Anticommuting sets for a compass model on a graph of six sites and nine bonds

Each site has a spin ½ with Pauli matrices X, Y, Z, and a string is a product of these. Enclose the lowest eigenvalue E₀ of
  (a) H = X₁X₂ + X₁X₃ + Z₁Z₄ + Z₂Z₅ + Z₃Z₄ + Y₃Y₆ + Y₄Y₅ + X₄X₆ + X₅X₆
  (b) H = −3Z₁Z₂ − 2X₁X₃ − 3Y₁Y₄ − 2X₂X₅ − 2Y₃Y₄ − 2Z₃Z₆ − 3Z₄Z₅ − 2X₄X₆ − 2Y₅Y₆

Bounds are rounded outwards (lower ones down, upper ones up). Percentages come from the rounded numbers as printed.

(a) Giving each term its own lowest eigenvalue, E₀ ≥ −9. These terms anticommute:
  X₁X₂ with Z₁Z₄, Z₂Z₅
  X₁X₃ with Z₁Z₄, Z₃Z₄, Y₃Y₆
  Z₁Z₄ with Y₄Y₅, X₄X₆
  Z₂Z₅ with Y₄Y₅, X₅X₆
  Z₃Z₄ with Y₃Y₆, Y₄Y₅, X₄X₆
  Y₃Y₆ with X₄X₆, X₅X₆
  Y₄Y₅ with X₄X₆, X₅X₆
A sum Σ aP of mutually anticommuting strings squares to Σ a², so it is at least −√(Σ a²). Splitting the terms into such groups,
  X₁X₃ + Z₁Z₄ ≥ −√(1 + 1) = −√2
  Z₃Z₄ + X₄X₆ + Y₃Y₆ ≥ −√(1 + 1 + 1) = −√3
  Z₂Z₅ + Y₄Y₅ + X₅X₆ ≥ −√(1 + 1 + 1) = −√3
  X₁X₂ ≥ −1
and E₀ ≥ −1 − √2 − 2√3 ≥ −5.8784.

Putting a = ⟨P⟩ gives Σ⟨P⟩² ≤ 1 on any such set. These inequalities can be added with weights, even where the sets overlap. The weighted sets
  3 × {X₁X₂, Z₁Z₄}
  1 × {X₁X₂, Z₂Z₅}
  3 × {Z₁Z₄, Y₄Y₅, X₄X₆}
  5 × {Z₂Z₅, Y₄Y₅, X₅X₆}
  5 × {X₁X₃, Z₃Z₄, Y₃Y₆}
  2 × {Z₃Z₄, Y₃Y₆, X₄X₆}
add up to 4⟨X₁X₂⟩² + 5⟨X₁X₃⟩² + 6⟨Z₁Z₄⟩² + 6⟨Z₂Z₅⟩² + 7⟨Z₃Z₄⟩² + 7⟨Y₃Y₆⟩² + 8⟨Y₄Y₅⟩² + 5⟨X₄X₆⟩² + 5⟨X₅X₆⟩² ≤ 19. By Cauchy–Schwarz, with each squared coupling divided by its coefficient in that sum,
  ⟨H⟩² ≤ 19·(1/4 + 1/5 + 1/6 + 1/6 + 1/7 + 1/7 + 1/8 + 1/5 + 1/5) = 25441/840,
so E₀ ≥ −5.5034.

For an upper bound, take these blocks side by side (unnormalized, with Z = 1 on ↑):
  |↑↑↑⟩ − 2|↑↑↓⟩ + |↑↓↑⟩ − |↑↓↓⟩ − |↓↑↑⟩ + |↓↑↓⟩ − 2|↓↓↑⟩ + |↓↓↓⟩ on sites 1, 3 and 4, with ⟨X₁⟩ = ⟨X₄⟩ = ⟨X₁X₃⟩ = −6/7, ⟨Y₃⟩ = ⟨Y₄⟩ = 0, ⟨Z₁Z₄⟩ = ⟨Z₃Z₄⟩ = −3/7
  3|↑↑↑⟩ + 3|↑↑↓⟩ − 5|↑↓↑⟩ − 5|↑↓↓⟩ + 5|↓↑↑⟩ + 5|↓↑↓⟩ − 3|↓↓↑⟩ − 3|↓↓↓⟩ on sites 2, 5 and 6, with ⟨X₂⟩ = 15/17, ⟨Y₅⟩ = ⟨Y₆⟩ = 0, ⟨X₆⟩ = 1, ⟨Z₂Z₅⟩ = −8/17, ⟨X₅X₆⟩ = −15/17
A term's mean is the product of its parts' means in the blocks. This gives ⟨H⟩ = (−6/7)·(15/17) − 6/7 − 3/7 − 8/17 − 3/7 − 6/7 − 15/17 = −557/119 ≤ −4.6806.

Hence −5.5034 ≤ E₀ ≤ −4.6806, a gap of 18% of the trial energy's depth below the spectrum's mean (at 0). Numerically (uncertified) E₀ ≈ −5.2172, so the upper bound has 65% of the slack.

(b) Term by term, E₀ ≥ −21. These terms anticommute:
  Z₁Z₂ with X₁X₃, Y₁Y₄, X₂X₅
  X₁X₃ with Y₁Y₄, Y₃Y₄, Z₃Z₆
  Y₁Y₄ with Z₄Z₅, X₄X₆
  X₂X₅ with Z₄Z₅, Y₅Y₆
  Y₃Y₄ with Z₃Z₆, Z₄Z₅, X₄X₆
  Z₃Z₆ with X₄X₆, Y₅Y₆
  Z₄Z₅ with X₄X₆, Y₅Y₆
  X₄X₆ with Y₅Y₆
Grouping the terms,
  −3Z₁Z₂ − 2X₁X₃ − 3Y₁Y₄ ≥ −√(9 + 4 + 9) = −√22
  −2Y₃Y₄ − 2X₄X₆ − 2Z₃Z₆ ≥ −√(4 + 4 + 4) = −2√3
  −2X₂X₅ − 3Z₄Z₅ − 2Y₅Y₆ ≥ −√(4 + 9 + 4) = −√17
and E₀ ≥ −2√3 − √17 − √22 ≥ −12.2777.

The weighted sets
  7 × {Z₁Z₂, X₁X₃, Y₁Y₄}
  1 × {Y₁Y₄, Z₄Z₅, X₄X₆}
  5 × {Y₃Y₄, Z₃Z₆, X₄X₆}
  6 × {X₂X₅, Z₄Z₅, Y₅Y₆}
add up to 7⟨Z₁Z₂⟩² + 7⟨X₁X₃⟩² + 8⟨Y₁Y₄⟩² + 6⟨X₂X₅⟩² + 5⟨Y₃Y₄⟩² + 5⟨Z₃Z₆⟩² + 7⟨Z₄Z₅⟩² + 6⟨X₄X₆⟩² + 6⟨Y₅Y₆⟩² ≤ 19. By Cauchy–Schwarz,
  ⟨H⟩² ≤ 19·(9/7 + 4/7 + 9/8 + 4/6 + 4/5 + 4/5 + 9/7 + 4/6 + 4/6) = 41857/280,
so E₀ ≥ −12.2266.

For an upper bound, take these blocks side by side:
  −2i|↑↑↑⟩ + 7|↑↑↓⟩ − i|↑↓↑⟩ + 4|↑↓↓⟩ + 2|↓↑↑⟩ + 3i|↓↑↓⟩ + 4|↓↓↑⟩ + 6i|↓↓↓⟩ on sites 1, 2 and 3, with ⟨Y₁⟩ = 106/135, ⟨X₂⟩ = 112/135, ⟨Y₃⟩ = 32/45, ⟨Z₃⟩ = −17/27, ⟨X₁X₃⟩ = 4/15, ⟨Z₁Z₂⟩ = 5/9
  (1 + 2i)|↑↑↑⟩ − 6i|↑↑↓⟩ + (1 − i)|↑↓↑⟩ − 4i|↑↓↓⟩ + (−1 − i)|↓↑↑⟩ + 4|↓↑↓⟩ + (2 − i)|↓↓↑⟩ + 6|↓↓↓⟩ on sites 4, 5 and 6, with ⟨Y₄⟩ = 50/59, ⟨X₅⟩ = 46/59, ⟨Z₆⟩ = −45/59, ⟨X₄X₆⟩ = 20/59, ⟨Z₄Z₅⟩ = 23/59, ⟨Y₅Y₆⟩ = 28/59
This gives ⟨H⟩ = −3·(5/9) − 2·(4/15) − 3·(106/135)·(50/59) − 2·(112/135)·(46/59) − 2·(32/45)·(50/59) − 2·(−17/27)·(−45/59) − 3·(23/59) − 2·(20/59) − 2·(28/59) ≤ −10.4522.

Hence −12.2266 ≤ E₀ ≤ −10.4522, a gap of 17% of the trial energy's depth below the spectrum's mean (at 0). Numerically E₀ ≈ −11.7097, so the upper bound has 71% of the slack.